The equation of state of the Kondo–Hubbard model on the zigzag ladder

Spin-½ electrons move on an infinite one-dimensional lattice. Each site i also has a localized spin ½, labelled i′. The bonds are of two types:
  α (first neighbours): j–(j+1), with t = 1
  β (second neighbours): j–(j+2), with t = 0.3
Each site has four bonds.

  H = −Σ_bonds t T_ij + Σ_sites [U d_i + J_K S_i·S_i′],

with T_ij = Σ_σ (c†_iσ c_jσ + h.c.), n_i = n_i↑ + n_i↓, d_i = n_i↑ n_i↓ and S_i the spin at i. Here U = 4 and J_K = −4. Let e(n) be the ground-state energy per site at n electrons per site. What do bounds on it prove about the chemical potential, the charge gap at n = 1 and phase separation?

Bounds are rounded outwards (lower ones down, upper ones up), the lines' intercepts down and trial values Φ up; a tiny safety margin can shift even round values. Percentages come from the printed numbers.

Lower bounds come from Anderson's argument. In a symmetry-averaged state equivalent terms have equal means, so one cell of H − μ Σ n_i has the same mean as any cluster operator h with the same total coefficient for each type of term. That mean is at least the lowest level of h over all particle numbers. The coefficients are optimized on the sites 0 1 2, and then on 0 1 2 3 4, there with T_ij and S_i·S_j allowed on further pairs, in 3 s a point. Upper bounds are from matrix-product states of bond dimension up to 56. The gap between the two is given relative to the energy that the upper bound gains over uncorrelated sites, filled at random so as to minimize just the on-site terms.

At n = 1, with sites numbered from 1 as listed, the coefficients on three sites, at μ = 3.28, round to
  h = −(T_12 + T_23)/2 − 0.3 T_13 − 1.97(S_1·S_1′ + S_3·S_3′)/2 − 2.03 S_2·S_2′ + 1.35(d_1 + d_3)/2 + 2.65 d_2 − 1.56(n_1 + n_3)/2 − 1.72 n_2.
With 0, 1, 2, … electrons the lowest levels are about 0.00, −2.62, −4.12, −4.767, −4.71, −4.27, −2.56. The proved minimum gives e ≥ −4.7671 + 3.28 ≥ −1.488.

The table's other lower bounds, including all those on 5 sites, come from separate certificates that are not shown. Unless stated otherwise, what follows uses the better lower bound in each row. Each certificate holds at every density, as a line of slope μ below e(n).
n | lower bound, 3 sites | lower bound, 5 sites | upper bound | uncorrelated sites | gap | the better bound's line
1/3 | −1.201 | −1.041 | −0.982 | −0.333 | 9.1% | −0.261 − 2.342n
1/2 | −1.489 | −1.336 | −1.265 | −0.500 | 9.3% | −0.695 − 1.283n
2/3 | −1.769 | −1.486 | −1.405 | −0.667 | 11% | −1.17 − 0.475n
3/4 | −1.713 | −1.515 | −1.430 | −0.750 | 13% | −1.338 − 0.236n
1 | −1.488 | −1.380 | −1.368 | −1.000 | 3.3% | −3.833 + 2.453n
4/3 | −0.201 | −0.014 | 0.033 | 0.667 | 7.4% | −5.738 + 4.293n
3/2 | 0.792 | 0.833 | 0.864 | 1.500 | 4.9% | −7.792 + 5.75n
5/3 | 1.855 | 1.855 | 1.865 | 2.333 | 2.1% | −8.867 + 6.433n
7/4 | 2.391 | 2.391 | 2.396 | 2.750 | 1.4% | −8.867 + 6.433n
Exactly, e(0) = 0 and e(2) = 4.

Since e is convex, its slopes on either side of n lie between those of any chords to a lower and a higher density. The best chords give:
  n = 1/3: μ ≥ (−1.041 − 0)/(1/3) ≥ −3.13 and μ ≤ (−1.265 + 1.041)/(1/6) ≤ −1.34
  n = 1/2: μ ≥ (−1.336 + 0.982)/(1/6) ≥ −2.13 and μ ≤ (−1.405 + 1.336)/(1/6) ≤ −0.41
  n = 2/3: μ ≥ (−1.486 + 1.265)/(1/6) ≥ −1.33 and μ ≤ (−1.368 + 1.486)/(1/3) ≤ 0.36
  n = 3/4: μ ≥ (−1.515 + 1.265)/0.25 ≥ −1.00 and μ ≤ (−1.368 + 1.515)/0.25 ≤ 0.59
  n = 1: μ ≥ (−1.380 + 1.430)/0.25 ≥ 0.20 and μ ≤ (0.033 + 1.380)/(1/3) ≤ 4.24
  n = 4/3: μ ≥ (−0.014 + 1.368)/(1/3) ≥ 4.06 and μ ≤ (0.864 + 0.014)/(1/6) ≤ 5.27
  n = 3/2: μ ≥ (0.833 − 0.033)/(1/6) ≥ 4.80 and μ ≤ (1.865 − 0.833)/(1/6) ≤ 6.20
  n = 5/3: μ ≥ (1.855 − 0.864)/(1/6) ≥ 5.94 and μ ≤ (4 − 1.855)/(1/3) ≤ 6.44
  n = 7/4: μ ≥ (2.391 − 1.865)/(1/12) ≥ 6.31 and μ ≤ (4 − 2.391)/0.25 ≤ 6.44
The charge gap at n = 1, the jump of the slope, is at most 4.24 − 0.20 = 4.04. Chords cannot show that it is positive.

If two densities coexist, e is linear between them. That rules out these pairs, and any that enclose them:
  0 and 1/2: mixed with weights 1/3 and 2/3, they have energy at least −0.891, but e(1/3) ≤ −0.982;
  1/3 and 2/3: mixed with weights 1/2 and 1/2, they have energy at least −1.264, but e(1/2) ≤ −1.265;
  1/2 and 1: mixed with weights 1/2 and 1/2, they have energy at least −1.358, but e(3/4) ≤ −1.430;
  3/4 and 4/3: mixed with weights 4/7 and 3/7, they have energy at least −0.872, but e(1) ≤ −1.368;
  1 and 3/2: mixed with weights 1/3 and 2/3, they have energy at least 0.095, but e(4/3) ≤ 0.033;
  4/3 and 5/3: mixed with weights 1/2 and 1/2, they have energy at least 0.920, but e(3/2) ≤ 0.864;
  3/2 and 7/4: mixed with weights 1/3 and 2/3, they have energy at least 1.871, but e(5/3) ≤ 1.865.

At a given μ the density minimizes e − μn. A line a + sn and a trial value Φ of e − μn then require a + (s − μ)n ≤ Φ.
  At μ = −0.5 the state with n = 2/3 reaches −1.071, so n ≥ (−1.071 + 0.695)/(−1.283 + 0.5) ≥ 0.48 and n ≤ (−1.071 + 3.833)/(2.453 + 0.5) ≤ 0.94.
  At μ = 1 the state with n = 1 reaches −2.368, so n ≥ (−2.368 + 1.338)/(−0.236 − 1) ≥ 0.83 and n ≤ (−2.368 + 3.833)/(2.453 − 1) ≤ 1.01.
  At μ = 3 the state with n = 1 reaches −4.368, so n ≥ (−4.368 + 3.833)/(2.453 − 3) ≥ 0.97 and n ≤ (−4.368 + 5.738)/(4.293 − 3) ≤ 1.06.
  At μ = 4.5 the state with n = 4/3 reaches −5.967, so n ≥ (−5.967 + 5.738)/(4.293 − 4.5) ≥ 1.10 and n ≤ (−5.967 + 7.792)/(5.75 − 4.5) ≤ 1.46.